Weighted clusters for the SU(3) Heisenberg model on a bond-depleted square lattice, J = (1, 1, 1, 0.8)

SU(3) spins, each with three colours, sit on an infinite square lattice with 3/10 of its bonds removed. Its 2D cell has five sites (A1, A2, B1, B2, C), and A1(1,0) is A1 shifted by (1,0) cells. Each cell's seven bonds form four symmetry classes:
class 1, J₁ = 1: A1–A1(1,0), A2–A2(1,0) (making chains)
class 2, J₂ = 1: A1–B1, A2–B2(0,1) (making dimers)
class 3, J₃ = 1: A1–C, A2–C (making three-site paths)
class 4, J₄ = 0.8: B1–B2 (making dimers)
H = Σ J Pᵢⱼ counts each bond once. Pᵢⱼ swaps two sites' colours. Bound the ground-state energy per site, e.

Bounds are rounded outwards (lower ones down, upper ones up). Gaps and percentages come from the printed numbers.

Let p₁, p₂, p₃, p₄ be the means of ⟨P⟩ over each class. Then e = 0.4 p₁ + 0.4 p₂ + 0.4 p₃ + 0.16 p₄. The contents of Young diagrams with at most three rows show p₄ ≥ −1 on a bond and p₁ + p₂ + p₃ ≥ −2 on a three-arm star (A1, B1, C, A1(1,0)). Multiplying by 0.16 and 0.4 and summing gives e ≥ −0.9600.

Any state bounds e from above. These repeat a unit along the given cell vectors, perhaps with commuting or disjoint gates on top, so that interval arithmetic can evaluate them on the infinite lattice.
optimized unit | repeated by | e ≤
ten unentangled spins | (2,0) (1,−1) | 10⁻⁶
two 10-site clusters | (2,0) (0,2) | −0.5216
one 10-site cluster joined by two 3-site and two 2-site gates | (2,0) (1,−1) | −0.5863

For Anderson's cluster bound, spread one cell's total couplings, 2 for p₁, 2 for p₂, 2 for p₃ and 0.8 for p₄, over the matching terms in a cluster, to make an operator W. Averaged over its symmetry copies, ⟨W⟩ = 5e in the ground state, so e ≥ λ/5 for its lowest eigenvalue λ. The weights can be tuned, and other terms added with weights that cancel over equivalent places, since neither changes that average. These are four of 20 clusters tried with tuned weights, each the best trade-off of bound and simplicity in its size range, except II, picked as a weaker contrast:
I, B1 with its two neighbours and five further sites: B1, A1, B2, A2(0,−1), C, A2, A1(1,0), A1(−1,0)
II, a class-1 bond with four of its six neighbours and two further sites: A1, A1(1,0), B1, B1(1,0), C, C(1,0), B2, B2(1,0)
III, A1 with its four neighbours and five further sites: A1, B1, C, A2, B2, A1(1,0), A1(−1,0), B1(1,0), B1(−1,0), A2(0,−1)
IV, C with its two neighbours and eight further sites: C, A1, A2, B1, B2(0,1), B2, B1(0,1), A1(1,0), A1(−1,0), A2(1,0), A2(−1,0)

The table has certified lower bounds on e, with the number of free weights in brackets. The gap is from a row's best bound to the best trial state's energy, relative to 1.0396, that state's depth below the infinite-temperature energy 34/75.
cluster | sites | bonds by class | equal weights | tuned weights | added pair terms | added three-site terms | gap | seconds
I | 8 | 2+2+2+1 | −0.9217 | −0.7490 (2) | −0.7451 (3) | −0.7432 (5) | 15% | 0.6
II | 8 | 1+2+2+2 | −0.8298 | none free | −0.8290 (1) | −0.8283 (2) | 23% | 0.2
III | 10 | 2+4+2+1 | −0.9214 | −0.7483 (3) | −0.7428 (6) | not run | 15% | 2
IV | 11 | 4+2+2+2 | −0.7301 | none free | −0.7262 (1) | not run | 13% | 3
On IV, tuned weights close none of the gap from −0.7301 and added pair terms 2.7%.

Number the sites of IV from 1 to 11. Each row's terms share its weight evenly.
for | terms | weight
p₁ | 2–8, 2–9, 3–10, 3–11 | 2
p₂ | 2–4, 3–5 | 2
p₃ | 1–2, 1–3 | 2
p₄ | 4–6, 5–7 | 0.8
For the Young diagrams [4,4,3], [5,3,3], [5,4,2], [6,3,2], [7,2,2], W's lowest levels are −3.6502, −3.6333, −3.5968, −3.5798, −3.5504, and no other sector goes below the least of them. Interval Cholesky factorization proves W ≥ −3.6502, so e ≥ −0.7301.

That optimum still tells apart operators that the lattice makes equivalent. Added terms equalize the set below.
added terms | mean beforehand | weight
P on 2–3 | 0.199 | 0.06
P on 8–10, 9–11 | −0.191 | −0.06
The four earlier weights are now 2, 2, 2, 0.8. With this rounding, W ≥ −3.6313, so e ≥ −0.7263, a gain of 0.0038. The table's −0.7262 comes from a separate certificate, with the weights tuned to seven decimals.

The best lower bound is the table's entry for IV with added pair terms, whose certificate isn't printed. So −0.7262 ≤ e ≤ −0.5863, which is 0.5863 to 0.7262 below the unentangled state's 0.
uncertified mean | optimum of cluster IV | best trial state | difference × coefficient in e
p₁ | −0.2940 | −0.1463 | 0.0591
p₂ | −0.5802 | −0.4693 | 0.0444
p₃ | −0.6173 | −0.6009 | 0.0066
p₄ | −0.8097 | −0.6234 | 0.0298
The last column adds up to 0.1399, which is cluster IV's gap.

Retuning cluster I, without added terms, at other values of J₃ gives these bounds, beside its uncertified means:
J₃ | e ≥ | p₁ | p₂ | p₃ | p₄
0.25 | −0.6138 | −0.54 | −0.70 | −0.002 | −0.74
0.5 | −0.6289 | −0.42 | −0.69 | −0.35 | −0.73
0.75 | −0.6858 | −0.29 | −0.67 | −0.61 | −0.74
1.25 | −0.8162 | −0.24 | −0.64 | −0.69 | −0.76
1.5 | −0.8865 | −0.22 | −0.61 | −0.72 | −0.77
2 | −1.0361 | −0.18 | −0.54 | −0.77 | −0.80
Used as a trial state at another J₃, the original ground state has energy e + (0.4 p₃)(J₃ − 1), which can't be below that row's bound. Since e ≤ −0.5863, J₃ = 0.25 gives p₃ ≤ (−0.6138 + 0.5863)/(−0.3) ≤ 0.092.